Zero-point energy of ²⁴Mg⁷⁴Ge from local energies

The ³Σ⁻ state of ²⁴Mg⁷⁴Ge, not rotating and with electron spin ignored, is modelled in cm⁻¹ on the whole line by

H = −3.016 d²/dx² + V, V = 5740y² + 1500y³ + 400y⁴, y = 1 − e⁻ˣ < 1.

Here x = 1.8(r − 2.582) for a bond length r in Å, and the reduced mass 18.109 u gives the kinetic coefficient K = 3.016. V was fitted to CCSD(T)/def2-TZVPP energies from 2.30 to 3.13 Å (rms error 2 cm⁻¹ about its unrounded minimum) and made to keep a single well outside that range; the rounded numbers define H.

Enclose the lowest eigenvalue E₀, and test the spectroscopic formulas for ²⁴Mg⁷⁴Ge against it. All claims are about this model, not about experiment.

Bounds, including any figure marked "at least", are rounded outwards (lower ones down, upper ones up). Slacks and percentages come from the printed numbers.

Expanding, V = 5740(x² − 0.7387x³ + 0.261x⁴ + …). Perturbation theory then gives levels Y₀₀ + ωₑ(v + ½) − ωₑxₑ(v + ½)², with ωₑ = 2√(3.016·5740) = 263.14893, ωₑxₑ = 1.90469 and Dunham's constant Y₀₀ = −0.06476.

A Morse curve D(y − η)² has levels (2v + 1)√(KD)(1 − η) − K(v + ½)². With D = 4356.7 and η = −0.005, V minus that curve is about −0.10892 − 43.567y + 1383.3y² + 1500y³ + 400y⁴, which is at least −0.447 (lowest at y = 0.015). So

E₀ ≥ √(3.016·4356.7)·1.005 − 3.016/4 − 0.447 ≥ 114.00.

For A = d/dx + W(y), H = K A†A + U with U = V − KW² + K(1 − y)dW/dy, so E₀ ≥ min U. A linear W repeats the Morse comparison. A term wy² in W would cancel the 1500y³ at w ≈ 5.71, and keeps U bounded below for |w| < √(400/3.016) = 11.5. Take

W = −0.36924 + 43.57y + 5.687y²,
U ≈ 130.9959 − 0.06161y − 7.046y² + 5.375y³ + 302.5y⁴.

U has minima 130.9545 at y = −0.113 and 130.9547 at y = 0.104, so E₀ ≥ 130.954. That removes 99.5% of the Morse bound's slack. It is still 0.081 under the best upper bound below, 131.0348984. In an uncertified grid solution the discarded K⟨A†A⟩ accounts for 0.00015 cm⁻¹, and the rest is the mean of U above the bound.

From above, take φ = exp(−43.3x − 43.6e⁻ˣ). Integrating by parts, 87.2⟨yⁿ⁺¹⟩ = (0.6 − n)⟨yⁿ⟩ + n⟨yⁿ⁻¹⟩, so ⟨y⟩ = 0.006881, ⟨y²⟩ = 0.0114363, ⟨y³⟩ = −2.58×10⁻⁵ and ⟨y⁴⟩ = 0.0003942. The kinetic energy is 3.016·43.3/2, and

E₀ ≤ ⟨H⟩ ≈ 65.2964 + 65.6445 − 0.0387 + 0.1577, at most 131.060.

The local energy Hφ/φ ≈ 131.226 − 52.6y + 6.705y² + 1500y³ + 400y⁴ has variance σ² = 19.895. Also V ≥ 4400(y + 0.015)² − 4.1, which puts E₁ above 339.8. Temple's inequality, E₀ ≥ ⟨H⟩ − σ²/(E₁ − ⟨H⟩), then lowers ⟨H⟩ by 19.895/(339.8 − 131.060) ≈ 0.0953, to E₀ ≥ 130.964.

Now multiply φ by a polynomial F(y). Any positive ψ gives Barta's bound E₀ ≥ min Hψ/ψ, which is the factorization with W = −ψ′/ψ; a linear program chooses F for it. Temple's bound uses the F of lowest energy (Ritz's). Each slack is the distance below 131.0348984, relative to the anharmonic shift |E₀ − ωₑ/2| = 0.540.

degree ≤ | Barta | slack | Temple | slack | Ritz (upper) | time
0 | −8010.88 | 1510000% | 130.964 | 13% | 131.060 | 200 ms
2 | −3985.64 | 762000% | 130.969 | 12% | 131.060 | 400 ms
4 | −1546.52 | 311000% | 131.03456 | 0.063% | 131.034954 | 500 ms
6 | −85.37 | 40100% | 131.0348933 | 0.00094% | 131.0348991 | 800 ms
8 | 131.0269 | 1.5% | 131.0348982 | 3.7×10⁻⁵% | 131.0348984 | 1.9 s

Barta's certificate for degree ≤ 6 is F = 1 + 5.6y + 28.43y² + 69.14y³ + 83.99y⁴ + 48.165y⁵ + 10.714y⁶. Its local energy dips to −85.360 at y = −2.686, −83.748 at y = −1.338, −82.776 at y = −0.578 and −84.407 at y = −0.065, while φ has an rms width of 0.11 in y. Sturm's theorem shows that neither F nor (H + 85.37)(Fφ)/φ has a root with y ≤ 1.

Barta's bound passes Temple's for φ alone at degree 8. For ²⁴Mg⁷⁴Ge the best enclosure is 131.0348982 ≤ E₀ ≤ 131.0348984 cm⁻¹. Hence ωₑ/2 = 131.574 is too high by at least 0.53, ωₑ/2 − ωₑxₑ/4 = 131.0983 is too high by at least 0.063 and ωₑ/2 − ωₑxₑ/4 + Y₀₀ = 131.03353 is too low by at least 0.0013.

Gaps and ratios use the printed bounds unless stated. Intermediate decimals and uncertified values are each rounded from full precision. The final lower bound is the table's at degree 8, and the worked certificates are lower rungs.